Rydberg blockade on a 20-site patch of the Lieb lattice, at detuning Δ = 0

20 atoms sit on a square grid of spacing 1 (dots are empty):
  .  .  .  .  .  1  .
  .  .  .  .  .  2  .
  .  .  .  3  .  4  .
  .  .  5  6  7  8  9
  .  .  . 10  . 11  .
 12 13 14 15 16 17 18
  .  .  . 19  . 20  .
A radius of 1.6 blockades 36 pairs. No such pair may be doubly excited. In units of half the Rabi frequency, H = −Σ σˣᵢ − Δk on the allowed configurations, where k counts excited atoms and Δ = 0. Bound the lowest energy E₀.

Bounds, including those on Hψ/ψ, ⟨k⟩ and the cliques' levels, are rounded outwards (lower ones down, upper ones up). Widths come from the printed bounds.

Keeping the blockade only inside the cliques {1,2}, {3,5,6}, {4,7}, {8,9,11}, {10,14}, {12,13}, {15,16,19}, {17,18,20} enlarges the space, which can only lower the energy. Each clique is then a superatom whose drive grows as √size, with lowest level −√3 > −1.733 and −√2 > −1.415, so E₀ ≥ −4×1.733 − 4×1.415 = −12.592.

Off-diagonal elements are ≤ 0, so E₀ ≥ min Hψ/ψ for any ψ > 0 (Barta). The N(k) configurations with k excitations leave at most F(k) atoms free to be excited. Take ψ = 0.61ᵏ. Then Hψ/ψ (last column) is lowest for an excited set that leaves the most free:
k | N | such a set | its free atoms | F | −k/0.61 − 0.61F ≥
0 | 1 | {} | {1…20} | 20 | −12.2
1 | 20 | {1} | {3…20} | 18 | −12.62
2 | 154 | {1,12} | {3…11,14…20} | 16 | −13.04
3 | 592 | {1,3,12} | {4,8,9,10,11,14…20} | 12 | −12.24
4 | 1220 | {1,3,4,12} | {10,11,14…20} | 9 | −12.05
5 | 1326 | {1,3,10,12,19} | {4,8,9,11,17,18,20} | 7 | −12.47
6 | 679 | {1,3,4,10,12,19} | {11,17,18,20} | 4 | −12.28
7 | 116 | {1,3,4,10,11,19,20} | {12,13} | 2 | −12.7
8 | 4 | {1,3,4,10,11,12,19,20} | {} | 0 | −13.12
So this ψ gives E₀ ≥ −13.12. From above, ψ = 0.55ᵏ weights the rows by N×0.3025ᵏ ≈ 1, 6.05, 14.1, 16.4, 10.2, 3.36, 0.520, 0.0269, 0.000280. The unrounded weights give ⟨k⟩ ≥ 2.794, so E₀ ≤ −(2/0.55)⟨k⟩ ≤ −10.16.

Now let ψ be any function of k. Barta gives E₀ ≥ −12.37 if every ratio r(k) = ψ(k+1)/ψ(k) has F(k)r(k) ≤ 12.37 − k/r(k−1). Rounding each down:
  r(0) = 12.37/20 → 0.6185
  r(1) = (12.37 − 1/0.6185)/18 → 0.5973
  r(2) = (12.37 − 2/0.5973)/16 → 0.5638
  r(3) = (12.37 − 3/0.5638)/12 → 0.5874
  r(4) = (12.37 − 4/0.5874)/9 → 0.6178
  r(5) = (12.37 − 5/0.6178)/7 → 0.6109
  r(6) = (12.37 − 6/0.6109)/4 → 0.6371
  r(7) = (12.37 − 7/0.6371)/2 → 0.6913
and finally 12.37 − 8/0.6913 ≈ 0.80 ≥ 0. This is a tridiagonal eigenproblem with squared off-diagonals (k+1)F(k) = 20, 36, 48, 48, 45, 42, 28, 16. Rayleigh's upper bound replaces F(k) by its mean (k+1)N(k+1)/N(k), giving 20, 2²×154/20 ≈ 30.8, 3²×592/154 ≈ 34.6, 4²×1220/592 ≈ 33.0, 5²×1326/1220 ≈ 27.2, 6²×679/1326 ≈ 18.4, 7²×116/679 ≈ 8.37, 8²×4/116 ≈ 2.21.

Or each excited atom brings its own factor:
atoms | neighbours | factor | true occupation ≈
1, 12 | 1: {2} | 0.71 | 0.31
2, 13 | 2: {1,4} | 0.71 | 0.17
3, 5 | 3: {5,6,7} | 0.64 | 0.17
9, 19 | 9: {4,8,11} | 0.64 | 0.21
18, 20 | 18: {11,17,20} | 0.64 | 0.17
4, 14 | 4: {2,7,8,9} | 0.64 | 0.11
6 | 6: {3,5,7,10} | 0.43 | 0.09
8, 15 | 8: {4,7,9,11} | 0.43 | 0.11
17 | 17: {11,16,18,20} | 0.43 | 0.11
7, 10 | 7: {3,4,6,8,10,11} | 0.64 | 0.10
11, 16 | 11: {7,8,9,16,17,18} | 0.64 | 0.07
Of the 4112 configurations, none is worse than the first of these three:
  none excited, all free: −4×0.71 − 12×0.64 − 4×0.43 ≥ −12.240
  {1} excited, {3…20} free: −1/0.71 − 12×0.64 − 4×0.43 − 2×0.71 ≥ −12.229
  {1,12} excited, {3…11,14…20} free: −2/0.71 − 12×0.64 − 4×0.43 ≥ −12.217
So E₀ ≥ −12.240, against −13.12 with one factor.

Barta's and Rayleigh's bounds, each optimized separately, with parameters counted after symmetry and widths relative to the 10.3851 that driving provably gains:
  ψ(k), from the two tridiagonal eigenvalues (8 parameters): [−12.3681, −10.1800], 21%
  a factor per excited atom (11 parameters): [−12.2093, −10.3320], 18%
  × a function of k (18 parameters, 0.1 s): [−11.6872, −10.3367], 13%
  × a factor per free atom (26 parameters, 0.4 s): [−10.5741, −10.3818], 1.9%
  × pair factors at distance 2 in the blockade graph (46 parameters, 0.9 s): [−10.5396, −10.3823], 1.5%
  eigenvector (all 4112 configurations): [−10.3852, −10.3851]

Eigenvectors also give E₀ ≥ −9.6613 at Δ = −0.25 and −11.18 at 0.25. By concavity in Δ, the ground state's ⟨k⟩ lies between 4(10.3851 − 9.6613) = 2.8952 and 4(11.18 − 10.3851) = 3.1796.